Which of P, Q, G, T1 and T2 are needed: 4 electrons in 5 orbitals of the singlet [CH3][Ga]

The singlet CH₃Ga (SMILES [CH3][Ga]). Bond lengths in Å: C–Ga 2.14; C–H4 1.10. We keep 4 electrons in 5 atom-centred combinations of RHF/def2-SVP orbitals, and freeze the other 36. They are 1 = sp(C→H4), 2 = s(H4), 3 = sp(C→Ga), 4 = sp(Ga→C), 5 = p(Ga).

H = Σ h_pq E_pq + ½ Σ (pq|rs)(E_pq E_rs − δ_qr E_ps), where E_pq = a_p†a_q + b_p†b_q, and a and b annihilate up and down electrons. Our bounds are for this finite model, defined by these rounded integrals, with h_pq = h_qp, (pq|rs) = (qp|rs) = (rs|pq) and all others zero. Repulsion integrals under 2 were replaced by their mean field. All energies are in millihartree.
h11 = −1825, h22 = −1461, h33 = −1805, h44 = −990, h55 = −833, h12 = −397, h13 = −128, h14 = −56, h15 = 41, h23 = −40, h24 = −51, h25 = 6, h34 = −249, h35 = 6, h45 = 26
(11|11) = 779, (11|22) = 488, (11|33) = 596, (11|44) = 269, (11|55) = 207, (22|22) = 797, (22|33) = 355, (22|44) = 207, (22|55) = 173, (33|33) = 710, (33|44) = 329, (33|55) = 237, (44|44) = 369, (44|55) = 300, (55|55) = 319
(12|12) = 16, (13|13) = 57, (14|14) = 4, (23|23) = 6, (34|34) = 13, (45|45) = 26
(11|13) = 24, (11|14) = 21, (11|15) = 7, (11|23) = 11, (11|34) = −6, (11|45) = −5, (22|12) = 26, (22|13) = 20, (22|14) = 17, (22|15) = 2, (22|23) = −15, (22|25) = 3, (22|34) = 4, (22|45) = −13, (33|12) = −21, (33|13) = 20, (33|14) = 9, (33|23) = 23, (33|24) = −2, (33|34) = 12, (33|35) = −2, (44|12) = −3, (44|13) = 10, (44|14) = −3, (44|15) = −3, (44|23) = 9, (44|24) = −5, (44|34) = 23, (55|13) = 6, (55|14) = −4, (55|23) = 6, (55|24) = −3, (55|34) = 7
(12|13) = 7, (12|23) = −3, (12|34) = 2, (12|45) = −2, (13|23) = −5, (13|24) = 2, (13|34) = 4, (13|45) = −8, (14|45) = −4, (15|34) = −2

We want the energy E of the lowest singlet to within 0.3. In which order should the standard conditions be added, and which make others redundant? The variational 2-RDM (two-electron reduced density matrix) lower bound, or bootstrap, is a semidefinite program. Its unknowns are the one- and two-body moments (expectation values), and it minimizes ⟨H⟩ under conditions that the true state meets. The moments that it finds, the minimizer, need not be those of any state. They can be taken real, and averaged over spin rotations. They obey the sum rules ⟨N⟩ = 4, ⟨E_pq N⟩ = 4⟨E_pq⟩ and ⟨S²⟩ = 0, with ⟨b_p†a_q S₊⟩ = 0 since S₊ = Σ a_p†b_p annihilates a singlet. The usual conditions are ⟨O†O⟩ ≥ 0 for every O that removes two electrons (the P condition), adds two (Q) or moves one (G), and each splits into a singlet and a triplet block by the spin of O. We start with P alone. We leave aside doublet T2, which is by far the largest block. At each step we try several further conditions, and keep the cheapest that meets the target, or else the cheapest that gains at least half as much as the best.

For orbital 1, say, α1 = a1†a1, β1 = b1†b1, α1′ = 1 − α1, n1 = E11, m1 = 2 − n1, q1 = n1 − 1, S1 is its spin, and s1 and d1 project on single and double occupation. A configuration lists the number of electrons in each orbital. The upper bound comes from a trial state, here the lowest singlet eigenvector, at −4939.164. Its main configurations, with their weights rounded down, are 11110 30.5%, 11200 22.8%, 20110 13.8%, 20200 8.5%, 02110 7.9%, 02200 7.4%. Numbers are computed in floating point unless they are called proved. Proved bounds are rounded outwards. Unproved energies and gains can be off by 1 in their last digit, as we round them so that they add up. Working uses the printed numbers, an expectation value given without working uses the unrounded moments, and a 0 may be a small number rounded.

Step 1. P alone gives −5365.071, which leaves a gap of 425.907. We show a few of the moments, rounded, in units of 10⁻³. We mostly pick ones that differ a lot from the trial state's, or that a test below depends on.
moment | meaning | trial state | minimizer
s3 | sp(C→Ga) singly occupied | 529 | 1361
q3q4 | excess electrons in sp(C→Ga) times excess electrons in sp(Ga→C) | −470 | −998
S1·S2 | spin correlation of sp(C→H4) and s(H4) | −432 | 0
S2·S3 | spin correlation of s(H4) and sp(C→Ga) | −9 | −654
E21 | an electron from sp(C→H4) to s(H4) | 971 | 967
E21m1 | an electron from sp(C→H4) to s(H4), times holes in sp(C→H4) | 438 | 967
E21n2 | an electron from sp(C→H4) to s(H4), times electrons in s(H4) | 431 | 0
Against the trial state, the minimizer changes the terms of H that move no electrons by −347.42. Among the others, it saves most on moving an electron from sp(C→H4) to s(H4) (−55.70), then an electron from sp(C→Ga) to sp(Ga→C) (−18.48).

To find the numbered tests, we scan thousands of simple inequalities at the minimizer, and pick a few that it breaks, favouring short ones with a large estimated gain.

(1) An odd number of electrons in sp(C→H4) and p(Ga) leaves a net spin. With Y = q1 − 2 q3 − 2 q4 − n5 and T = S1 + S5, Y + 2Tz is odd, so its square is at least 1, and averaging over rotations gives 3Y² + 4T² ≥ 3.
⟨Y²⟩ = ⟨9 + n5 − s1 − 4 s3 − 4 s4 + 2 d5 − 4 q1q3 − 4 q1q4 − 2 q1n5 + 8 q3q4 + 4 q3n5 + 4 q4n5⟩ = 9000 + 3 − 834 − 4(1361) − 4(631) + 2(0) − 4(260) − 4(572) − 2(−2) + 8(−998) + 4(4) + 4(−2) = −11099
⟨T²⟩ = ⟨¾ s1 + ¾ s5 + 2 S1·S5⟩ = ¾(834) + ¾(3) + 2(0) ≈ 628
⟨3Y² + 4T² − 3⟩ = 3(−11099) + 4(628) − 3000 = −33785, which is impossible. The trial state gives 104.

(2) This tests the amplitude for moving an electron from sp(C→H4) to s(H4) with the Q operators u = a1†b1†, v = a1†b2† and w = a2†b2†.
⟨u†u⟩ = ⟨α1′β1′⟩ = ⟨½ − ½ q1 − ½ s1⟩ = 500 − ½(−165) − ½(834) = 165.5
⟨v†v⟩ = ⟨α1′β2′⟩ = ⟨¼ − ¼ q1 − ¼ q2 + ¼ q1q2 − ⅓ S1·S2⟩ = 250 − ¼(−165) − ¼(160) + ¼(−994) − ⅓(0) = 2.75
⟨w†w⟩ = ⟨α2′β2′⟩ = ⟨½ − ½ q2 − ½ s2⟩ = 500 − ½(160) − ½(1158) = −159, which is already impossible
⟨u†v⟩ = ⟨−b2†b1 + b2†b1α1⟩ = ⟨−½ E21m1⟩ = −½(967) = −483.5
⟨u†w⟩ = ⟨a2†b2†b1a1⟩ = ⟨½ E21²⟩ = ½(−1) = −0.5
⟨v†w⟩ = ⟨−a2†a1 + a2†a1β2⟩ = ⟨−½ E21 + ½ E21n2⟩ = −½(967) + ½(0) = −483.5
For O = u + v + w, ⟨O†O⟩ = 165.5 + 2.75 + (−159) + 2(−483.5) + 2(−0.5) + 2(−483.5) ≈ −1926, which is impossible. The trial state gives 138.

Erdahl's T1 condition is ⟨O†O + OO†⟩ ≥ 0 for any sum O of products of three annihilators. The three-body terms cancel. T2 is like T1, but for products of a creator followed by two annihilators. Doublet or quartet limits O to that spin.
A condition's cost is its number of Lagrange multipliers: one for an equation or inequality, and r(r + 1)/2 for each spin block with r rows, which makes 1000 for P, Q and G. Its least eigenvalue is that of its matrix at the current minimizer, in the moments' units, with a row for each distinct product of operators. Its gain is the rise in the bound when we add it and solve again.
condition | cost | least eigenvalue | gain
singlet Q | 120 | −984 | 390.244
triplet Q | 55 | 0 | 0.000
singlet G | 325 | −1984 | 421.162
triplet G | 325 | −992 | 391.341
doublet T1 | 820 | −992 | 421.624
quartet T1 | 55 | 0 | 0.000
quartet T2 | 1275 | −992 | 421.029
We keep singlet Q, and the gap falls to 35.663.

Step 2.
moment | meaning | trial state | minimizer
q1q2 | excess electrons in sp(C→H4) times excess electrons in s(H4) | −410 | −342
q1q3 | excess electrons in sp(C→H4) times excess electrons in sp(C→Ga) | −8 | −244
q2q4 | excess electrons in s(H4) times excess electrons in sp(Ga→C) | −2 | −234
S1·S2 | spin correlation of sp(C→H4) and s(H4) | −432 | −483
E21² | a pair from sp(C→H4) to s(H4) | 398 | 336

(3) This tests the amplitude for moving an electron from sp(C→H4) to s(H4) with the G operators u = b1†a2, v = b1†a1 and w = b1†a5.
⟨u†u⟩ = ⟨β1′α2⟩ = ⟨¼ − ¼ q1 + ¼ q2 − ¼ q1q2 + ⅓ S1·S2⟩ = 250 − ¼(83) + ¼(−97) − ¼(−342) + ⅓(−483) = 129.5
⟨v†v⟩ = ⟨α1β1′⟩ = ⟨½ s1⟩ = ½(647) = 323.5
⟨w†w⟩ = ⟨β1′α5⟩ = ⟨¼ n5 − ¼ q1n5 + ⅓ S1·S5⟩ = ¼(14) − ¼(−4) + ⅓(−6) = 2.5
⟨u†v⟩ = ⟨a2†a1 − a2†a1β1⟩ = ⟨½ E21m1⟩ = ½(416) = 208
⟨u†w⟩ = ⟨a5†a2 − a5†a2β1⟩ = ⟨⅙ E52 − ⅓ E52q1 − ⅙ E12E51⟩ = ⅙(−108) − ⅓(36) − ⅙(−72) = −18
⟨v†w⟩ = ⟨a5†a1 − a5†a1β1⟩ = ⟨½ E51m1⟩ = ½(−53) = −26.5
For O = 5u − 3v + 2w, ⟨O†O⟩ = 25(129.5) + 9(323.5) + 4(2.5) − 30(208) + 20(−18) − 12(−26.5) = −123, which is impossible. The trial state gives 117.

(4) This tests the amplitude for moving a pair from sp(C→H4) to s(H4) with the T1 operators u = a1b1a3, v = a2b2a3 and w = a2b2a4, writing (u,v) for ⟨u†v + vu†⟩.
(u,u) = ⟨α1β1α3 + α1′β1′α3′⟩ = ⟨½ − ½ s1 + ½ q1q3⟩ = 500 − ½(647) + ½(−244) = 54.5
(v,v) = ⟨α2β2α3 + α2′β2′α3′⟩ = ⟨½ − ½ s2 + ½ q2q3⟩ = 500 − ½(644) + ½(228) = 292
(w,w) = ⟨α2β2α4 + α2′β2′α4′⟩ = ⟨½ − ½ s2 + ½ q2q4⟩ = 500 − ½(644) + ½(−234) = 61
(u,v) = ⟨a2†b2†b1a1⟩ = ⟨½ E21²⟩ = ½(336) = 168
(u,w) = 0
(v,w) = ⟨−a4†a3 + a4†a3α2 + a4†a3β2⟩ = ⟨½ E43q2⟩ = ½(−177) = −88.5
For O = 3u − 2v − w, (O,O) = 9(54.5) + 4(292) + 61 − 12(168) − 6(0) + 4(−88.5) = −650.5, which is impossible. The trial state gives 306.

condition | cost | least eigenvalue | gain
triplet Q | 55 | 0 | 0.000
singlet G | 325 | −148 | 32.956
triplet G | 325 | −7.3 | 1.107
doublet T1 | 820 | −60 | 31.802
quartet T1 | 55 | 0 | 0.000
quartet T2 | 1275 | −61 | 32.165
The last addition has cut the gain of triplet G from 391.341 to 1.107. We keep singlet G, and the gap falls to 2.707.

Step 3. The unit is now 10⁻⁴.
moment | meaning | trial state | minimizer
S1·S3 | spin correlation of sp(C→H4) and sp(C→Ga) | 84 | 313
S2·S4 | spin correlation of s(H4) and sp(Ga→C) | 85 | 306
S3·S4 | spin correlation of sp(C→Ga) and sp(Ga→C) | −3963 | −4043
E42 | an electron from s(H4) to sp(Ga→C) | 217 | 239
E42E13 | electrons from s(H4) to sp(Ga→C) and from sp(C→Ga) to sp(C→H4) | −4613 | −4178

(5) This tests the amplitude for moving an electron from sp(C→Ga) to sp(Ga→C) with the G operators u = b3†a4, v = b4†a4 and w = b1†a2.
⟨u†u⟩ = ⟨β3′α4⟩ = ⟨¼ − ¼ q3 + ¼ q4 − ¼ q3q4 + ⅓ S3·S4⟩ = 711
⟨v†v⟩ = ⟨α4β4′⟩ = ⟨½ s4⟩ = 2691
⟨w†w⟩ = ⟨β1′α2⟩ = ⟨¼ − ¼ q1 + ¼ q2 − ¼ q1q2 + ⅓ S1·S2⟩ = 1615
⟨u†v⟩ = ⟨−b4†b3α4⟩ = ⟨−½ E43n4⟩ = −1388
⟨u†w⟩ = ⟨−a4†b1†b3a2⟩ = ⟨−⅙ E12E43 − ⅓ E42E13⟩ = −208
⟨v†w⟩ = ⟨−a2†b4†b1a4⟩ = ⟨−⅙ E21 − ⅙ E21q4 − ⅓ E41E24⟩ = 18
For O = 10u + 5v + w, ⟨O†O⟩ = 100(711) + 25(2691) + 1615 + 100(−1388) + 20(−208) + 10(18) = −2790, which is impossible. The trial state gives 1799.

(6) This tests the amplitude for moving two electrons from s(H4) and sp(C→Ga) to sp(C→H4) and sp(Ga→C) with the T2 operators u = b3†a3a4, v = b1†a2a3 and w = b2†a2a4.
(u,u) = ⟨α3β3′α4 + α3′β3α4′⟩ = ⟨½ s3 + ⅔ S3·S4⟩ = −8, which is already impossible
(v,v) = ⟨β1′α2α3 + β1α2′α3′⟩ = ⟨¼ − ¼ q1q2 − ¼ q1q3 + ¼ q2q3 + ⅓ S1·S2 + ⅓ S1·S3 + ⅓ S2·S3⟩ = 2048
(w,w) = ⟨α2β2′α4 + α2′β2α4′⟩ = ⟨½ s2 + ⅔ S2·S4⟩ = 3154
(u,v) = ⟨a4†b1†b3a2⟩ = ⟨⅙ E12E43 + ⅓ E42E13⟩ = 208
(u,w) = ⟨−a2†b3†b2a3⟩ = ⟨⅔ S2·S3⟩ = −199
(v,w) = ⟨−a4†b1†b2a3⟩ = ⟨−⅓ E12E43 − ⅙ E42E13⟩ = −2506
For O = 9u − 3v − 2w, (O,O) = 81(−8) + 9(2048) + 4(3154) − 54(208) − 36(−199) + 12(−2506) = −3740, which is impossible. The trial state gives 2244.

condition | cost | least eigenvalue | gain
triplet Q | 55 | 1.5 | 0.000
triplet G | 325 | −94 | 1.831
doublet T1 | 820 | −78 | 2.607
quartet T1 | 55 | 0 | 0.000
quartet T2 | 1275 | −95 | 2.628
The last addition has raised the gain of triplet G from 1.107 to 1.831. We keep doublet T1, and the gap falls to 0.100.

That meets the target. Have later blocks made earlier ones redundant? We try without each, as long as one of P, Q and G stays whole to keep the moments bounded.
without | cost saved | gap
singlet Q | 120 | 0.144
singlet G | 325 | 3.861
doublet T1 | 820 | 2.707
We drop singlet Q, the most costly that the target can spare.

without | cost saved | gap
singlet G | 325 | 4.283
doublet T1 | 820 | 4.745
The target needs each of these.

T2′ extends T2 by letting each of its two squares add its own single annihilators, on any of the same orbitals, to O.
We are left with singlet P, triplet P, singlet G and doublet T1, which cost 1320 and leave 0.144. For comparison, P, Q and G leave 0.876, and all nine blocks leave 0.071. Adding all of T2′ to those, at a cost of 10455, would leave 0.005.

For the conditions that we kept, the Lagrange multipliers write H as a constant plus terms with nonnegative expectation values (a sum-of-squares certificate, too long to print). Rounding them and the trial state, checking in exact arithmetic and rounding the result outwards proves −4939.308 ≤ E ≤ −4939.163.
Evaluating the certificate in the trial state shows where the remaining gap is, rounded so as to add up: 0.018 in singlet P, 0.003 in triplet P, 0.073 in singlet G and 0.050 in doublet T1.